Glauber dynamics of the Ising antiferromagnet on the pyrochlore lattice

Every site of the pyrochlore lattice (each site has 6 neighbours) has a spin + or −. A configuration's weight has a factor 2/3 per bond with equal spins. At rate 1 each site is redrawn given the rest. Bound the generator's least nonzero decay rate Δ, for all large periodic systems whose sides are multiples of 6 cells.

All bounds and ranges are rounded outwards (lower limits down, upper ones up). The percentage width comes from the printed bounds.

Dobrushin's bound. A one-site difference between two coupled copies heals at rate 1. It spreads to a neighbour no faster than its influence, the total variation by which it changes that neighbour's law. So Δ ≥ 1 − Σ influence. Throughout, outside neighbours are treated as independent, even if shared or adjacent, which only adds cases. A site's law, as one neighbour (the partner) changes, with one row for each value of its odds:
other neighbours | odds +:− without the partner | P(+) if the partner is +, − | influence (decimals rounded up)
+++++ | 32:243 | 64/793, 16/97 | 0.0843
++++− | 8:27 | 16/97, 4/13 | 180/1261
+++−− | 2:3 | 4/13, 1/2 | 5/26
++−−− | 3:2 | 1/2, 9/13 | 5/26
+−−−− | 27:8 | 9/13, 81/97 | 180/1261
−−−−− | 243:32 | 81/97, 729/793 | 0.0843
Here 1 − (6·5/26) is −2/13, so it fails.

Pairs. Minus the generator is a sum H of projectors hₓ = 1 − (conditional average over site x), which commute unless adjacent, so H² ≥ H + Σ{h,h′} over bonds. Also {h,h′} ≥ −c(h + h′), with c the two sites' maximal correlation given the rest. The largest distinct values:
their odds without each other | joint weights | c²
2:3, 2:3 | [[4,9], [9,9]] | 45²/(13·18·13·18) = 25/676
So the largest c equals the largest influence, and this gains nothing on Dobrushin.

Clusters. A semidefinite program shares the products in H² among the bonds and the connected sets of k sites, so that each set's Σb{h,h′} + Σah is ≥ 0 for every boundary. Then Δ ≥ 1 − Σa, summed over the sets that contain a site.
k | shapes | boundary cases | Δ ≥ (each a constant) | Δ ≥ (each a depends on the neighbours) | unknowns in the latter | seconds
2 | 1 | 21 | fails (≈ −0.15) | fails (≈ −0.092) | 12 | 0.02
3 | 2 | 161 | 0.423 | 0.438 | 57 | 0.2
4 | 3 | 881 | 0.619 | 0.627 | 125 | 8
Without the positive products of non-neighbours, k = 4 gives 0.627.

Upper bound. Δ ≤ ⟨H²⟩/⟨H⟩ for any test function. Take Σεₓuₓ, with u = 1, −1 on +, − and ε having phases in multiples of π/3 whose differences have mean cosine −1/3 (averaging over the pattern's symmetric images gives every such bond that mean). With dₓ = hₓuₓ, the ratio is 1 + 2Σ_bonds Re(ε*ε′)⟨dd′⟩/Σ_sites |ε|²⟨d²⟩. Each average lies between its extremes over all boundary conditions of a surrounding patch:
patch | ⟨d²⟩ | ⟨dd′⟩ | Δ ≤
10 sites (0.03 s) | 0.734 to 0.882 | 0.117 to 0.159 | 0.735
14 sites (0.04 s) | 0.76 to 0.878 | 0.125 to 0.158 | 0.716
20 sites (0.5 s) | 0.801 to 0.87 | 0.133 to 0.155 | 0.695
Per cell, the last is 1 + (−8·0.133)/(4·0.87). So 0.627 ≤ Δ ≤ 0.695, a width of 9.8% of the upper bound.